Temple and Lehmann bounds for the Hellmann pseudopotential in the s wave

In the continuum in three dimensions, H = −½∇² + V(r) in atomic units, with V(r) = −1/r + 5e^(−0.1r)/r. Bound the lowest level E with ℓ = 0, using N-term polynomials in r times r e^(−0.02r) or in r² times r e^(−0.0003r²) as reduced radial functions. Errors are relative to the binding energy.

Bounds are rounded outwards (lower ones down, upper ones up), and Temple's parameter ρ is rounded down. Errors and the gap come from the printed numbers.

Temple's bound, E ≥ ⟨H⟩ − σ²/(ρ − ⟨H⟩) with σ² = ⟨H²⟩ − ⟨H⟩², follows from (H − E)(H − ρ) ≥ 0. It needs a ρ above ⟨H⟩ and no higher than the rest of this sector's spectrum. Interval arithmetic shows V ≥ −0.005357 − 0.02382478 sech²(0.014r). That Pöschl–Teller potential, a constant plus ½[α²s(s − 1)/sinh²(αr) − α²b(b + 1) sech²(αr)] with α = 0.014, s = 1 and b = 15.1, adds ½[−α²(b − s − 2n)²] to that constant for n nodes. It therefore has its second level at −0.005357 + ½[−(0.014·12.1)²] ≈ −0.019705, so take ρ = −0.0198. For reference, node counting gives −0.020832 < E < −0.020831. The tables give the N-term Ritz upper bound, that state's variance and Temple bound, and Lehmann's lower bound. Brackets give errors from the middle of the node count's interval.

For u = r e^(−0.02r), Hu/u = −0.98/r − 0.0002 + 5e^(−0.1r)/r. ⟨1/r⟩ = 1/50 = 0.02 and ⟨e^(−0.1r)/r⟩ = 2/1225 ≈ 0.001632653, so ⟨H⟩ ≈ −0.0116367. The square is 0.9604/r² + 0.000392/r + 0.00000004 − 9.8e^(−0.1r)/r² − 0.002e^(−0.1r)/r + 25e^(−0.2r)/r², so ⟨H²⟩ ≈ 0.000768 + 0.000008 + 4×10⁻⁸ − 0.002240 − 0.000003 + 0.003333 ≈ 0.001866 and σ² ≈ 0.001731. As ⟨H⟩ isn't below ρ, there is no lower bound yet.
With u normalized and ru added, the matrices of 1, H and H² are S ≈ [[1, 75], [75, 7500]], H ≈ [[−0.0116367, −0.878382], [−0.878382, −72.001]] and G ≈ [[0.00186627, 0.0168576], [0.0168576, 0.864808]]. From the unrounded entries, Ritz's equation is λ² + 0.0146769λ + 0.0000353612 ≈ 0.
N | Ritz | its σ² | its Temple bound | Lehmann
1 | −0.0116 (44%) | 0.00173 | none | none
2 | −0.0116 (44%) | 0.00165 | none | none
3 | −0.0134 (36%) | 0.000404 | none | none
4 | −0.0154 (26%) | 0.0000910 | none | none
6 | −0.0181 (13%) | 0.000288 | none | none
8 | −0.0188 (9.8%) | 0.000866 | none | none
At N = 8 (50 ms), the Ritz state's innermost 1% of probability carries 98% of σ², and its outermost 1% carries under 1%.

For u = r e^(−0.0003r²), Hu/u = −1/r + 0.0009 − 0.00000018r² + 5e^(−0.1r)/r. ⟨1/r⟩ = √6/(50√π) ≈ 0.0276395, ⟨r²⟩ = 2500 and ⟨e^(−0.1r)/r⟩ ≈ 0.00253341, so ⟨H⟩ ≈ −0.0145225. The square is 1/r² − 0.0018/r + 0.00000081 + 0.00000036r − 0.000000000324r² + 0.0000000000000324r⁴ − 10e^(−0.1r)/r² + 0.009e^(−0.1r)/r − 0.0000018r e^(−0.1r) + 25e^(−0.2r)/r², so ⟨H²⟩ ≈ 0.0012000 − 0.0000498 + 0.0000008 + 0.0000166 − 0.0000008 + 0.0000003 − 0.0030127 + 0.0000228 − 0.0000016 + 0.0040313 ≈ 0.002207 and σ² ≈ 0.001996. As ⟨H⟩ isn't below ρ, there is no lower bound yet.
Adding r²u gives S ≈ [[1, 2500], [2500, 1.04167×10⁷]], H ≈ [[−0.0145225, −41.2226], [−41.2226, −145800]] and G ≈ [[0.00220697, 0.75073], [0.75073, 2188.51]]. From the unrounded entries, Ritz's equation is λ² + 0.0218311λ + 0.000100338 ≈ 0.
N | Ritz | its σ² | its Temple bound | Lehmann
1 | −0.0145 (30%) | 0.00200 | none | none
2 | −0.0152 (27%) | 0.000739 | none | none
3 | −0.0168 (19%) | 0.000257 | none | none
4 | −0.0180 (14%) | 0.000106 | none | none
6 | −0.0196 (5.9%) | 0.0000184 | none | none
8 | −0.02032 (2.5%) | 0.0000202 | −0.0592 (184%) | −0.0447 (115%)
At N = 8 (1.8 s), the Ritz state's innermost 1% of probability carries 71% of σ², and its outermost 1% carries 12%. The node count's ρ = −0.01483 would take Lehmann's bound to −0.02156 (3.5%).

With ρ = −0.0198, the tables give at best −0.0447 ≤ E ≤ −0.02032, a gap of 117%.